Temple's bound for H₆⁵⁺ as a piece of the body-centred cubic lattice

Nuclei 1–6, each of charge 1, are fixed at (0,1,2), (1,0,1), (2,1,0), (3,0,1), (4,1,0) and (5,2,1), in units of 2.5/√3. An electron in ℝ³, at distances r₁, …, r₆ from them, has H = −½Δ − 1/r₁ − … − 1/r₆ in atomic units. We enclose its ground energy E from a trial function's mean ⟨H⟩ and variance σ².

Bounds are rounded outwards (lower ones down, upper ones up), and gaps come from the printed numbers. Each basis's ⟨H⟩ and Eckart's numerator are rounded up, and ρ and Eckart's denominator down.

The point group C₂ makes the sites within {1,6}, {2,5} and {3,4} equivalent. The distances, which the sums use unrounded, are
site | to 1 | to 2 | to 3 | to 4 | to 5 | to 6 | others' charge/distance, summed | ⟨H⟩ in its 1s orbital
1 | 0 | 2.5 | 4.08 | 4.79 | 6.45 | 7.5 | 1.14 | −1.63
2 | 2.5 | 0 | 2.5 | 2.89 | 4.79 | 6.45 | 1.51 | −1.99
3 | 4.08 | 2.5 | 0 | 2.5 | 2.89 | 4.79 | 1.60 | −2.08

The ground state has no node, so the group leaves it unchanged, and all trial functions below are invariant too. If ρ is at most the next level of that symmetry, then ⟨(H−E)(H−ρ)⟩ ≥ 0, so E ≥ ⟨H⟩ − σ²/(ρ − ⟨H⟩) once ⟨H⟩ < ρ. Birman–Schwinger with N Sturmian shells on each of the 6 sites and a bounded tail certifies these floors under the first three such levels:
N | lowest | second | third | time
2 | −3.60 | −3.57 | −3.54 | 20 ms
4 | −2.47 | −2.18 | −2.05 | 40 ms
6 | −2.33 | −1.92 | −1.69 | 0.1 s
8 | −2.31 | −1.85 | −1.60 | 0.6 s
10 | −2.301 | −1.828 | −1.575 | 2.9 s
So take ρ = −1.83.

As a first trial function u, add up
e^(−0.5rᵢ²) + e^(−3rᵢ²) for i = 1,6;
6e^(−0.5rᵢ²) + 3e^(−3rᵢ²) for i = 2,5;
e^(−0.1rᵢ²) + 10e^(−0.5rᵢ²) + 6e^(−3rᵢ²) for i = 3,4.
With T = −½Δ and V = T − H, normalized u has ⟨T⟩ = 0.452, ⟨V⟩ = 2.697, ‖Tu‖² = 0.7746, 2⟨Tu,Vu⟩ = 3.6463 and ⟨V²⟩ = 8.2206. So ⟨H⟩ is in [−2.246, −2.245] and σ² = ‖Hu‖² − ⟨H⟩² ≈ 0.7746 − 3.6463 + 8.2206 − 5.0415, from unrounded integrals, is at most 0.308, which gives E ≥ −2.246 − 0.308/0.415 ≥ −2.99.

Now give each site Gaussians with exponents 0.025×2.5ʲ, j = 0–31 for s, 1–10 for p, 1–6 for d and 2–4 for f, and keep their combinations of that symmetry; the interval integrals take 13 s. Temple uses the Ritz vector, and Lehmann's bound is Temple's maximized over the basis, which grows in j or in angular momentum, whichever gives the smaller σ². The split is the percentage of σ² within 0.12 of a site, from 0.12 to 1.2, and beyond 1.2 (uncertified).
basis | size | ⟨H⟩ | σ² ≤ | split | Temple | Lehmann | its gap/(−E)
s, j≤3 | 12 | −2.213 | 0.378 | 35/51/14 | −3.20 | −3.10 | 39%
s, j≤6 | 21 | −2.257 | 0.260 | 71/19/10 | −2.87 | −2.77 | 22%
s, j≤10 | 33 | −2.259 | 0.0955 | 45/26/29 | −2.49 | −2.46 | 8.8%
sp, j≤10 | 123 | −2.2937 | 0.0415 | 92/4/4 | −2.384 | −2.378 | 3.7%
sp, j≤15 | 138 | −2.2937 | 0.00705 | 57/20/23 | −2.309 | −2.309 | 0.67%
sp, j≤20 | 153 | −2.29371 | 0.00345 | 12/40/48 | −2.3012 | −2.3005 | 0.30%
spd, j≤20 | 243 | −2.29457 | 0.000732 | 58/23/19 | −2.2962 | −2.2960 | 0.062%
spd, j≤25 | 258 | −2.294578 | 0.000375 | 18/44/38 | −2.29539 | −2.29516 | 0.025%
spdf, j≤25 | 321 | −2.294613 | 9.08×10⁻⁵ | 54/24/22 | −2.29481 | −2.29477 | 0.0068%
spdf, j≤31 | 339 | −2.2946136 | 5.16×10⁻⁵ | 18/43/39 | −2.294725 | −2.294682 | 0.0030%
In the last row Temple's bound is 5.16×10⁻⁵/0.465 ≈ 0.00011 under ⟨H⟩, and beats the Sturmian floor −2.301.

Raising the top exponent from 238 to 23283 divides σ² by 5.9 and lifts Temple's bound by 0.075, while the unrounded ⟨H⟩ moves by 6×10⁻⁶. A missing cusp costs variance in proportion to (charge × ψ)² at the site. The best ψ has |ψ| = 0.034 at {1,6}, |ψ| = 0.21 at {2,5} and |ψ| = 0.36 at {3,4}, which, counting every site, predicts shares of 1%, 25% and 74%; within 0.12 of the sites, the row sp, j≤10 has 1%, 25% and 74%.

Leaving out some of the 339 functions moves the two unrounded bounds as follows:
left out | ⟨H⟩ rises by | Lehmann falls by
j>10 | 6.0×10⁻⁶ | 0.077
exponents up to 0.0625 | 3.8×10⁻⁷ | 2.5×10⁻⁶
p | 0.0015 | 0.013
d | 0.00059 | 0.0037
f | 3.5×10⁻⁵ | 0.00040
those on {1,6} | 0.00038 | 0.00045
those on {2,5} | 0.014 | 0.013
those on {3,4} | 0.045 | 0.039

The second level's floor from N = 2, −3.57, is under E itself and can't serve as ρ. With ρ = −2.18 from N = 4, Temple's last gap would be 0.00045 in place of 0.00011. Ignoring symmetry, ρ couldn't exceed the first excited level, about −2.021 (uncertified), which would widen the gap at least 1.6-fold. Lehmann's method with two levels under ρ = −1.58 gives E ≥ −2.294658. Its floor for the second level of this symmetry, with the second Ritz value, puts that level in [−1.812271, −1.812180], which is [0.48234, 0.48248] above E. By Eckart's inequality, at most (⟨H⟩ − E)/(ρ − E) ≤ 4.5×10⁻⁵/0.464 ≤ 9.7×10⁻⁵ of the last Ritz vector's squared norm lies outside the true state. Altogether −2.294658 ≤ E ≤ −2.2946136.